Zero-range trimers of two identical ⁵²Cr bosons and one ⁴¹K atom

Two identical ⁵²Cr bosons and one ⁴¹K atom are at rest in the continuum, with orbital angular momentum L = 0. Units are such that ħ²/2m = 41/52 and 1. The ⁵²Cr–⁴¹K pairs alone have zero-range s-wave forces, which act only while the third particle's wave number q is below Λ = 1. The scattering length is a = −30, −100, −3000, ∞, 5000, 100 or 10. Enclose the trimers' energies E = −B.

Bounds and ranges are rounded outwards (lower ends down, upper ends up), with λ rounded up. Percentage excesses and successive ratios come from the printed bounds.

Counting levels. Below the dimer threshold, the number of levels under −B equals the number of eigenvalues above 1 of the Skorniakov–Ter-Martirosian kernel K(q, q′) on 0 < q < Λ (Birman–Schwinger). With k = ħ²/2m, a pair ij and its spectator l have kinetic energy κp² + νq², where κ = kᵢ + kⱼ and ν = kₗ + kᵢkⱼ/κ, and d(q) is the pair's inverse scattering amplitude. Passing a particle k from a pair κ to a pair κ′ contributes w/(π sin φ) times the Legendre function Q₀(z) = artanh(1/z), where sin φ = k/√(κκ′) and w counts the exchanges:
⁵²Cr–⁴¹K has κ = 93/52 and ν ≈ 1.229, so d(q) = √(0.6874q² + (52/93)B) − 1/a;
w = 1 and sin φ ≈ 0.5591 give K ≈ 0.5693 Q₀[((93/52)q² + (93/52)q′² + B)/(2qq′)]/√(d(q) d(q′)).
These decimals are rounded, and everything is calculated from the unrounded κ, ν and sin φ.

Scale invariance. At B = 1/a = 0 and without the cut-off, K multiplies q^(is − 1/2) by 2w sinh(φs)/[s sin 2φ cosh(πs/2)]. At s = 0 and φ ≈ 0.59335 this becomes 2wφ/sin 2φ, which is at most λ = 1.28. It falls to 1 at s₀ ∈ [0.47948, 0.47949], so when every a is infinite there is an Efimov tower, with energy ratios tending to exp(2π/s₀) ≈ 4.9×10⁵. Since Q₀ is positive and falls as B grows, Schur's test rules out levels below −B if d(q) ≥ λq√(ν/κ) for all q < Λ. Take a = 100, where the threshold is at B ≈ 0.0001788. The worst q is Λ, so B ≤ κ(λΛ√(ν/κ) + 1/a)² − νΛ² ≤ 0.823.

Sharper tests. A trace of K² or K⁴ below 1 also excludes levels. For two-sided bounds, K is interpolated at n Gauss points on each of about 9 panels (more at shallower depths). Analyticity bounds the error in the Hilbert–Schmidt norm by a δ ∝ 3⁻ⁿ, and no eigenvalue moves by more. For the lowest level:
test | B ≥ | B ≤ | its excess over the best lower bound | time
Schur's test | – | 0.823 | 93649% | <0.01 s
tr K² < 1 | – | 0.00195 | 122% | 0.04 s
tr K⁴ < 1 | – | 0.000965 | 9.9% | 0.05 s
n = 7, δ ≈ 0.14 | 0.00022 | 0.0049 | 458% | 0.1 s
n = 10, δ ≈ 0.0051 | 0.00083 | 0.00093 | 5.9% | 0.06 s
n = 14, δ ≈ 6.3×10⁻⁵ | 0.0008772 | 0.0008785 | 0.071% | 0.08 s
n = 19, δ ≈ 2.6×10⁻⁷ | 0.0008778791 | 0.0008778878 | 0.00099% | 0.2 s
At that level K's largest eigenvalues in size are about 1.000, 0.466, 0.190, 0.077 and 0.032; all but the 1 are slack in the traces. As the depth below threshold shrinks, the three highest eigenvalues rise (uncertified; the trace runs over all, unrounded):
depth | first | second | third | tr K²
0.07 | 0.5101 | 0.0959 | 0.0183 | 0.2697
0.007 | 0.7797 | 0.2616 | 0.0815 | 0.6838
0.0007 | 0.9999 | 0.4662 | 0.1899 | 1.260
7×10⁻⁵ | 1.269 | 0.6872 | 0.3194 | 2.211
7×10⁻⁶ | 1.610 | 0.8287 | 0.4045 | 3.487
7×10⁻⁸ | 1.933 | 0.8984 | 0.4498 | 4.803

The spectrum, with n = 19 (14 for the last column) and up to five levels. Depths are measured from the threshold.
a | threshold B | depths of the levels | any other is shallower than
−30 | 0 | none found | 1×10⁻¹¹
−100 | 0 | none found | 1×10⁻¹¹
−3000 | 0 | [5.480×10⁻⁵, 5.482×10⁻⁵] | 1×10⁻¹¹
∞ | 0 | [6.9088×10⁻⁵, 6.9092×10⁻⁵]; [1.4071×10⁻¹⁰, 1.4074×10⁻¹⁰] | 1×10⁻¹¹
5000 | 7.154×10⁻⁸ | [7.808×10⁻⁵, 7.809×10⁻⁵]; [3.422×10⁻⁸, 3.423×10⁻⁸] | 1×10⁻¹¹
100 | 0.0001788 | [0.0006990, 0.0006991] | 2×10⁻⁸
10 | 0.01788 | [0.01076, 0.01077] | 2×10⁻⁶
At a = ∞ successive ratios lie in [4.908×10⁵, 4.911×10⁵], against the limit of about 4.9×10⁵. At a = −3000 the trimer is Borromean, as no pair binds.